The band edge of a layered potential

(a) A particle on the line has H = −d²/dx² + V (ħ²/2m = 1). V is periodic, and each period has layers of widths w = (1, 1/4, 1/4, 1/2, 1/4) and heights h = (0, 2, 0, 6, 8). Enclose the bottom E₀ of the spectrum.
(b) As in (a), with h = (0, 4, 0, 6, 8).

Bounds are rounded outwards (lower ones down, upper ones up), the free gap is rounded down, and the rank-one test's sum is rounded up. Percentages come from the rounded numbers as printed.

(a) The bottom belongs to a periodic function, and H ≥ V + W′ − W² for any W. The mean of V is μ = (1/2 + 3 + 2)/(9/4) = 22/9, an upper bound. With W′ = μ − V, W passes the interfaces at 0, 22/9, 23/9, 19/6, 25/18, 0 plus a constant, so centring it gives E₀ ≥ 22/9 − (19/12)² = −1/16 > −0.063, no better than min V.

On one period −d²/dx² ≥ Δ(1 − |1⟩⟨1|), with Δ ≤ 4π²/(Σw)², the free gap, and |1⟩ the normalized constant. By Cauchy–Schwarz, H ≥ E if E < Δ and Σw/(h + Δ − E) ≤ Σw/Δ. Here 64π²/81 > 15/2 = Δ, and E = 3/2 passes the rank-one test: 1/6 + 1/32 + 1/24 + 1/24 + 1/56 ≤ 0.29911 ≤ 3/10. So E₀ ≥ 3/2 = 1.5.

For an upper bound let g be periodic with mean zero and g″ = V − μ, so that ∫Vg = −∫g′². At depth t in each layer, the first-order correction is
  g = −89/432 + 31t/18 − 11t²/9: ∫g′² = 727/972, ∫g² = 3127/34560
  g = 127/432 − 13t/18 − 2t²/9: ∫g′² = 589/3888, ∫g² = 13307/1244160
  g = 43/432 − 5t/6 − 11t²/9: ∫g′² = 1291/3888, ∫g² = 2393/1244160
  g = −5/27 − 13t/9 + 16t²/9: ∫g′² = 139/486, ∫g² = 269/3240
  g = −25/54 + t/3 + 25t²/9: ∫g′² = 1183/3888, ∫g² = 8569/248832
In all ∫g′² = 787/432, ∫g² = 91471/414720 and ∫(V − μ)g² = 59693/233280. So 1 + (3/4)g gives E₀ ≤ 22/9 + (−3935/2304 + 59693/414720)/(9/4 + 91471/737280) < 1.786.

So 1.500 ≤ E₀ ≤ 1.786, a gap of 43% of the depth below V's mean (0.668). Numerically (uncertified) E₀ ≈ 1.7763. On the same scale the lower bounds −0.063 and 1.500 miss it by 275% and 41%, and the upper bounds 2.445 and 1.786 by 100% and 1.5%.

(b) The mean of V is μ = (1 + 3 + 2)/(9/4) = 8/3, an upper bound. With W′ = μ − V, W passes the interfaces at 0, 8/3, 7/3, 3, 4/3, 0 plus a constant, so centring it gives E₀ ≥ 8/3 − (3/2)² = 5/12 > 0.416.

Here 64π²/81 > 15/2 = Δ, and E = 8/5 passes the rank-one test: 10/59 + 5/198 + 5/118 + 5/119 + 5/278 ≤ 0.2972 ≤ 3/10. So E₀ ≥ 8/5 = 1.6.

At depth t in each layer, the first-order correction is
  g = −23/144 + 31t/18 − 4t²/3: ∫g′² = 241/324, ∫g² = 27527/311040
  g = 11/48 − 17t/18 + 2t²/3: ∫g′² = 199/1296, ∫g² = 5843/1244160
  g = 5/144 − 11t/18 − 4t²/3: ∫g′² = 301/1296, ∫g² = 2957/1244160
  g = −29/144 − 23t/18 + 5t²/3: ∫g′² = 139/648, ∫g² = 9391/124416
  g = −61/144 + 7t/18 + 8t²/3: ∫g′² = 409/1296, ∫g² = 33593/1244160
In all ∫g′² = 239/144, ∫g² = 27379/138240 and ∫(V − μ)g² = 827/5184. So 1 + (3/4)g gives E₀ ≤ 8/3 + (−1195/768 + 827/9216)/(9/4 + 27379/245760) < 2.046.

So 1.600 ≤ E₀ ≤ 2.046, a gap of 70% of the depth below V's mean (0.640). Numerically (uncertified) E₀ ≈ 2.0271. On the same scale the lower bounds 0.416 and 1.600 miss it by 252% and 67%, and the upper bounds 2.667 and 2.046 by 100% and 3.0%.